A particle in a convex heptagon

The vertices are A(0, 0), B(4, 0), C(7, 3), D(6, 4), E(3, 6), F(1, 5) and G(0, 3). Bound the lowest eigenvalue λ of the continuum −∇² with hard walls.

Bounds are rounded outwards (lower ones down, upper ones up), and mean energies are rounded up. Gaps and errors come from the printed bounds.

Each side has a linear function d that vanishes on it, and a point's distance from it is d/|∇d|.

side | function | length | value at (3, 3) | length/distance
AB | d₁ = y | 4 | 3 | 4/3
BC | d₂ = y + 4 − x | 3√2 | 4 | 3/2
CD | d₃ = 10 − x − y | √2 | 4 | 1/2
DE | d₄ = 24 − 2x − 3y | √13 | 9 | 13/9
EF | d₅ = x + 9 − 2y | √5 | 6 | 5/6
FG | d₆ = 2x + 3 − y | √5 | 6 | 5/6
GA | d₇ = x | 3 | 3 | 1

The area is S = 29, the perimeter P = 20.735, and the last column adds up to Q = 7.4444. As 8d₂ + d₄ + 5d₆ = 71, the inradius is R ≤ 71/(8√2 + √13 + 5√5) ≤ 2.721. With j = 2.4048255… the first zero of J₀, the classical inequalities for convex regions give:

name | inequality | bound
Hersch | λ ≥ (π/2R)² | 0.3332
Makai | λ ≥ (πP/4S)² | 0.3153
Faber–Krahn | λ ≥ πj²/S | 0.6264
Pólya–Szegő | λ ≤ j²Q/2S | 0.7423
Pólya | λ ≤ (πP/2S)² | 1.262

Next, |∇ψ|² = (1/2)(∂xψ − ∂yψ)² + (1/2)(∂xψ + ∂yψ)². The longest chords in these directions are 4×(1, −1) (between F and (5, 1)) and (24/5)×(1, 1) (between A and (24/5, 24/5)). On a chord t×v, the squared derivative along v costs at least π²/t², so λ ≥ π²(1/32 + 25/1152) ≥ 0.5226.

Barta's bound is the infimum of −∇²φ/φ for a positive φ. With φ = d₁^0.5 d₂^0.6 d₃^0.2 d₄^0.8 d₅^0.5 d₇ that ratio is

0.25/d₁² + 0.48/d₂² + 0.32/d₃² + 2.08/d₄² + 1.25/d₅² − 0.6/(d₁d₂) + 0.2/(d₁d₃) + 2.4/(d₁d₄) + 1/(d₁d₅) + 0.96/(d₂d₄) + 1.8/(d₂d₅) + 1.2/(d₂d₇) − 1.6/(d₃d₄) − 0.2/(d₃d₅) + 0.4/(d₃d₇) − 3.2/(d₄d₅) + 3.2/(d₄d₇) − 1/(d₅d₇).

Exact Bernstein coefficients on 26 triangles show it to be at least 0.428. At (2.6, 3.2), where d = (3.2, 4.6, 4.2, 9.2, 5.2, 5, 2.6), it is 0.4290. This bound is below Faber–Krahn's.

Crouzeix–Raviart elements prove λ₂ ≥ 1.54, so Temple's bound is mean − variance/(1.54 − mean). The trial states are d₁d₂d₃d₄d₅d₆d₇ times a polynomial. The mean energy and variance below belong to the polynomial that is best for Temple, and Rayleigh's upper bound has its own.

degree | terms | mean | variance | Temple | Rayleigh | gap/Rayleigh | time
0 | 1 | 0.8196 | 0.3572 | 0.3237 | 0.8196 | 61% | 6 ms
1 | 3 | 0.7729 | 0.3148 | 0.3625 | 0.7457 | 51% | 8 ms
2 | 6 | 0.7445 | 0.2803 | 0.3921 | 0.7030 | 44% | 9 ms
4 | 15 | 0.7567 | 0.2487 | 0.4391 | 0.6782 | 35% | 20 ms
6 | 28 | 0.74071 | 0.2068 | 0.4819 | 0.6711 | 28% | 20 ms
8 | 45 | 0.7201 | 0.1674 | 0.5159 | 0.6690 | 23% | 60 ms

Lehmann–Goerisch with 846 quintic finite-element functions gives 0.6672976 ≤ λ ≤ 0.6672985. Measured from the latter, Temple's error at degree 8 is about 89 times Rayleigh's. At D, with 168.7°, ψ grows as r^1.07, but these polynomials as r².